Building the Kantorovich potential of three electrons on 7 sites of a triangular lattice

A finite lattice model has three electrons, at most one per site. Along two unit vectors at 60°, the sites are A (0,0), B (1,0), C (2,0), D (1,1), E (2,1), F (1,2), G (2,2):

  A B C
     D E
      F G

The gate-screened pair energy 100(1/r − 1/√(r² + 36)) is rounded to w = 84, 42, 34, 23, 14 at squared distances r² = 1, 3, 4, 7, 12. The mean occupations are ρ = A 0.4, B 0.1, C 0.5, D 0.4, E 0.6, F 0.5, G 0.5. A plan is a mixture of configurations (lists of occupied sites) with these means, and V is the least mean repulsion of any plan. No quantum state with these occupations has less.

The pair energies are
   B  C  D  E  F  G
A 84 34 42 23 23 14
B    84 84 42 34 23
C       84 84 42 34
D          84 84 42
E             84 84
F                84

Given any potential u on the sites, call a configuration's repulsion minus its sum of u its net energy. If c is the lowest of the 35 net energies, averaging gives V ≥ c + Σ u_i ρ_i. Start from the Fermi–Amaldi potential, 2/3 of Σ_{j≠i} w_ij ρ_j, rounded: u = A 50, B 109, C 96, D 120, E 115, F 106, G 89. The lowest is BEF, with c = 160 − 109 − 115 − 106 = −170, so V ≥ −170 + 293.4 = 123.4.

If every lowest configuration has at most k electrons in a set S, but ρ(S) > k, raising u on S by δ gains δ(ρ(S) − k), until a fuller configuration ties. Each step scans many sets for an S with a large gain. It lists the configurations that are lowest, then one that ties with them soonest and its present net energy.
1. S = CDE has ρ = 1.5 but gets 1 from BEF. CDG has 2 there, at 160 − 96 − 120 − 89 = −145, so δ = 25. Now u = (50, 109, 121, 145, 140, 106, 89), c = −195, V ≥ 135.9.
2. S = ACEFG has ρ = 2.5 but gets 2 from BEF, CDG. ACF has 3 there, at 99 − 50 − 121 − 106 = −178, so δ = 17. Now u = (67, 109, 138, 145, 157, 123, 106), c = −229, V ≥ 144.4.
3. S = ADEFG has ρ = 2.4 but gets 2 from ACF, ACG, BEF, CDG. ADE has 3 there, at 149 − 67 − 145 − 157 = −220, so δ = 9. Now u = (76, 109, 138, 154, 166, 132, 115), c = −247, V ≥ 148.
4. S = CEFG has ρ = 2.1 but gets at most 2 from ACF, ACG, ADE, ADG, BEF, CDG. CEF has 3 there, at 210 − 138 − 166 − 132 = −226, so δ = 21. Now u = (76, 109, 159, 154, 187, 153, 136), c = −289, V ≥ 150.1.
5. S = ADE has ρ = 1.4 but gets 1 from ACF, ACG, BEF, CDG, CEF. AEF has 2 there, at 130 − 76 − 187 − 153 = −286, so δ = 3. Now u = (79, 109, 159, 157, 190, 153, 136), c = −292, V ≥ 151.3.
6. S = EG has ρ = 1.1 but gets at most 1 from ACF, ACG, AEF, BEF, CDG, CEF. BEG has 2 there, at 149 − 109 − 190 − 136 = −286, so δ = 6. Now u = (79, 109, 159, 157, 196, 153, 142), c = −298, V ≥ 151.9.

The lowest configurations can now be mixed into ρ, and such a plan attains the bound:
probability | configuration | repulsion | sum of u
0.4 | AEF | 23 + 23 + 84 = 130 | 428
0.4 | CDG | 84 + 34 + 42 = 160 | 458
0.1 | BEG | 42 + 23 + 84 = 149 | 447
0.1 | CEF | 84 + 42 + 84 = 210 | 508
Hence V = 0.4·130 + 0.4·160 + 0.1·149 + 0.1·210 = 151.9, which is 68.59 below the mean field, Σ_{i<j} w_ij ρ_i ρ_j = 220.49. Relative to that 68.59, the gap was 42% initially, 23% after step 1, 5.7% after step 3 and 0.87% after step 5.

An error in the potential leaves the bound valid, at this price:
change | a lowest configuration | change in c | change in Σ u_i ρ_i | loss
u_E + 5 | AEF | −5 | 3 | 2
u_E − 5 | ACG | 0 | −3 | 3
u_C + 5 | ACG | −5 | 2.5 | 2.5
u_C − 5 | AEF | 0 | −2.5 | 2.5
u_F + 5 | AEF | −5 | 2.5 | 2.5
u_F − 5 | ACG | 0 | −2.5 | 2.5
u_G + 5 | ACG | −5 | 2.5 | 2.5
u_G − 5 | AEF | 0 | −2.5 | 2.5